A one-dimensional mixture of two Bose gases and two Fermi gases with contact repulsion

Spinless particles fill an infinite line, with ħ = 1, total density 1 and pair potentials λc δ(x − x′). We bound the ground-state energy per particle, E, at λ = 0.05, 0.2, 0.5 and 5.

Species | Density | Mass | c with A | c with B | c with C | c with D
A (boson) | 0.3 | 1 | 6 | 6 | 0 | 6
B (boson) | 0.2 | 1 | 6 | 6 | 2 | 6
C (fermion) | 0.1 | 1 | 0 | 2 | – | 3
D (fermion) | 0.4 | 1 | 6 | 6 | 3 | –

Bounds on E and e(γ) are rounded outwards (lower ones down, upper ones up). Gaps come from the printed numbers.

A Lieb–Liniger gas of density n, inverse mass μ and coupling g has the energy density μn³e(γ)/2, with γ = g/(μn). Here e rises from γ at weak coupling to π²/3, and is enclosed from its integral equation, at the unrounded γ. The lowest state of any symmetry is bosonic, so this is a lower bound for any set of species that share μ and g. Split H into such pieces, where the μ's of those that hold a species add to at most its 1/mass, and the g's of those that hold a pair to at most its λc. The pieces' energies add to a lower bound. Like fermions never meet, so their coupling counts as ∞.

λ | Piece | n | μ | g | γ | e(γ) ≥ | Energy
0.05 | ABD | 0.9 | 0.2 | 0.3 | 1.67 | 0.9283 | 0.0677
0.05 | CD | 0.5 | 0.027 | 0.15 | 11.1 | 2.383 | 0.0040
0.05 | C | 0.1 | 0.973 | ∞ | ∞ | 3.289 | 0.0016
0.05 | D | 0.4 | 0.773 | ∞ | ∞ | 3.289 | 0.0814
So E ≥ 0.154. Unused coupling: BC 0.1.
0.2 | ABD | 0.9 | 0.81 | 1.2 | 1.65 | 0.9203 | 0.2717
0.2 | CD | 0.5 | 0.11 | 0.6 | 10.9 | 2.371 | 0.0163
0.2 | C | 0.1 | 0.89 | ∞ | ∞ | 3.289 | 0.0015
0.2 | D | 0.4 | 0.08 | ∞ | ∞ | 3.289 | 0.0084
So E ≥ 0.297. Unused coupling: BC 0.4.
0.5 | ABD | 0.9 | 1 | 3 | 3.33 | 1.4359 | 0.5234
0.5 | C | 0.1 | 1 | ∞ | ∞ | 3.2898 | 0.0016
So E ≥ 0.525. Unused coupling: BC 1, CD 1.5.
5 | ABD | 0.9 | 1 | 30 | 33.3 | 2.929 | 1.0676
5 | C | 0.1 | 1 | ∞ | ∞ | 3.289 | 0.0016
So E ≥ 1.069. Unused coupling: BC 10, CD 15.

From above, a group of species shares one Lieb–Liniger wavefunction, with μ averaged over its particles and g over its pairs. Groups that overlap are independent, and add the mean field λc n n′ for each two of their species. Separate domains divide the line; n is then the density inside one, and its energy is weighted by its share.

λ | Group | Domain (share) | n | μ | g | γ | e(γ) ≤ | Energy
0.05 | AB | 1 (1) | 0.5 | 1 | 0.3 | 0.600 | 0.4259 | 0.0266
0.05 | C | 1 (1) | 0.1 | 1 | ∞ | ∞ | 3.290 | 0.0016
0.05 | D | 1 (1) | 0.4 | 1 | ∞ | ∞ | 3.290 | 0.1053
Mean field adds 0.0680, so E ≤ 0.202.
0.2 | AB | 1 (1) | 0.5 | 1 | 1.2 | 2.40 | 1.182 | 0.0739
0.2 | C | 1 (1) | 0.1 | 1 | ∞ | ∞ | 3.290 | 0.0016
0.2 | D | 1 (1) | 0.4 | 1 | ∞ | ∞ | 3.290 | 0.1053
Mean field adds 0.2720, so E ≤ 0.453.
0.5 | A | 1 (0.28) | 15/14 | 1 | 3 | 2.80 | 1.299 | 0.2237
0.5 | C | 1 (0.28) | 5/14 | 1 | ∞ | ∞ | 3.290 | 0.0210
0.5 | B | 2 (0.17) | 20/17 | 1 | 3 | 2.55 | 1.227 | 0.1698
0.5 | D | 3 (0.55) | 8/11 | 1 | ∞ | ∞ | 3.290 | 0.3480
So E ≤ 0.763.
5 | A | 1 (0.33) | 10/11 | 1 | 30 | 33.0 | 2.927 | 0.3629
5 | C | 1 (0.33) | 10/33 | 1 | ∞ | ∞ | 3.290 | 0.0151
5 | B | 2 (0.21) | 20/21 | 1 | 30 | 31.5 | 2.911 | 0.2640
5 | D | 3 (0.46) | 20/23 | 1 | ∞ | ∞ | 3.290 | 0.4975
So E ≤ 1.140.

Method | λ = 0.05 | λ = 0.2 | λ = 0.5 | λ = 5
E ≥, pieces of one species (0.1 s per λ) | 0.118 | 0.135 | 0.148 | 0.162
E ≥, pieces of up to two species (0.2 s) | 0.136 | 0.219 | 0.332 | 0.554
E ≥, pieces of up to three species (0.1 s) | 0.154 | 0.297 | 0.525 | 1.069
E ≥, pieces of up to four species (0.1 s) | 0.154 | 0.297 | 0.525 | 1.069
E ≤, all independent | 0.205 | 0.480 | 1.009 | 8.763
E ≤, one group | 1.645 | 1.645 | 1.645 | 1.645
E ≤, all apart | 0.483 | 0.762 | 1.031 | 1.543
E ≤, best grouping | 0.202 | 0.453 | 0.763 | 1.140
best gap/upper bound | 24% | 34% | 31% | 6.2%